Zero-range trimers of two identical ¹⁷⁴Yb bosons and one ⁸⁸Sr atom

Two identical ¹⁷⁴Yb bosons and one ⁸⁸Sr atom are at rest in the continuum, with orbital angular momentum L = 0. Units are such that ħ²/2m = 44/87 and 1. The ¹⁷⁴Yb–⁸⁸Sr pairs alone have zero-range s-wave forces, which act only while the third particle's wave number q is below Λ = 1. The scattering length is a = −20, −200, −3000, ∞, 5000, 100 or 40. Enclose the trimers' energies E = −B.

Bounds and ranges are rounded outwards (lower ends down, upper ends up), with λ rounded up. Percentage excesses and successive ratios come from the printed bounds.

Counting levels. Below the dimer threshold, the number of levels under −B equals the number of eigenvalues above 1 of the Skorniakov–Ter-Martirosian kernel K(q, q′) on 0 < q < Λ (Birman–Schwinger). With k = ħ²/2m, a pair ij and its spectator l have kinetic energy κp² + νq², where κ = kᵢ + kⱼ and ν = kₗ + kᵢkⱼ/κ, and d(q) is the pair's inverse scattering amplitude. Passing a particle k from a pair κ to a pair κ′ contributes w/(π sin φ) times the Legendre function Q₀(z) = artanh(1/z), where sin φ = k/√(κκ′) and w counts the exchanges:
¹⁷⁴Yb–⁸⁸Sr has κ = 131/87 and ν ≈ 0.8416, so d(q) = √(0.5589q² + (87/131)B) − 1/a;
w = 1 and sin φ ≈ 0.6641 give K ≈ 0.4793 Q₀[((131/87)q² + (131/87)q′² + B)/(2qq′)]/√(d(q) d(q′)).
These decimals are rounded, and everything is calculated from the unrounded κ, ν and sin φ.

Scale invariance. At B = 1/a = 0 and without the cut-off, K multiplies q^(is − 1/2) by 2w sinh(φs)/[s sin 2φ cosh(πs/2)]. At s = 0 and φ ≈ 0.72632 this becomes 2wφ/sin 2φ, which is at most λ = 1.463. It falls to 1 at s₀ ∈ [0.61991, 0.61992], so when every a is infinite there is an Efimov tower, with energy ratios tending to exp(2π/s₀) ≈ 2.52×10⁴. Since Q₀ is positive and falls as B grows, Schur's test rules out levels below −B if d(q) ≥ λq√(ν/κ) for all q < Λ. Take a = ∞. The worst q is Λ, so B ≤ κ(λΛ√(ν/κ) + 1/a)² − νΛ² ≤ 0.960.

Sharper tests. A trace of K² or K⁴ below 1 also excludes levels. For two-sided bounds, K is interpolated at n Gauss points on each of about 9 panels (more at shallower depths). Analyticity bounds the error in the Hilbert–Schmidt norm by a δ ∝ 3⁻ⁿ, and no eigenvalue moves by more. For the lowest level:
test | B ≥ | B ≤ | its excess over the best lower bound | time
Schur's test | – | 0.960 | 1.1×10⁵% | <0.01 s
tr K² < 1 | – | 0.00237 | 180% | 0.05 s
tr K⁴ < 1 | – | 0.000968 | 14% | 0.07 s
n = 7, δ ≈ 0.15 | – | 0.00863 | 918% | 0.1 s
n = 10, δ ≈ 0.0057 | 0.00075 | 0.00095 | 12% | 0.08 s
n = 14, δ ≈ 7.0×10⁻⁵ | 0.0008467 | 0.0008491 | 0.14% | 0.1 s
n = 19, δ ≈ 2.9×10⁻⁷ | 0.000847880 | 0.000847897 | 0.0020% | 0.1 s
At that level K's largest eigenvalues in size are about 1.000, 0.441, 0.181, 0.076 and 0.033; all but the 1 are slack in the traces. As the depth below threshold shrinks, the three highest eigenvalues rise (uncertified; the trace runs over all, unrounded):
depth | first | second | third | tr K²
0.08 | 0.5072 | 0.0869 | 0.0163 | 0.2651
0.008 | 0.8087 | 0.2565 | 0.0799 | 0.7269
0.0008 | 1.004 | 0.4458 | 0.1837 | 1.248
8×10⁻⁵ | 1.128 | 0.6172 | 0.3053 | 1.778
8×10⁻⁶ | 1.210 | 0.7605 | 0.4289 | 2.310
8×10⁻⁸ | 1.306 | 0.9699 | 0.6510 | 3.373
8×10⁻¹⁰ | 1.357 | 1.105 | 0.8261 | 4.437

The spectrum, with n = 19 (14 for the last column) and up to five levels. Depths are measured from the threshold.
a | threshold B | depths of the levels | any other is shallower than
−20 | 0 | none found | 8×10⁻¹²
−200 | 0 | [0.0003180, 0.0003181] | 8×10⁻¹²
−3000 | 0 | [0.0008079, 0.0008080] | 8×10⁻¹²
∞ | 0 | [0.00084788, 0.00084790]; [3.3594×10⁻⁸, 3.3598×10⁻⁸] | 8×10⁻¹²
5000 | 6.023×10⁻⁸ | [0.0008720, 0.0008721]; [2.193×10⁻⁷, 2.194×10⁻⁷] | 8×10⁻¹²
100 | 0.0001506 | [0.002154, 0.002155]; [2.652×10⁻⁶, 2.653×10⁻⁶] | 2×10⁻⁸
40 | 0.0009411 | [0.004361, 0.004362] | 9×10⁻⁸
At a = ∞ successive ratios lie in [25236, 25240], against the limit of about 2.52×10⁴. At a = −200 and −3000 the trimer is Borromean, as no pair binds.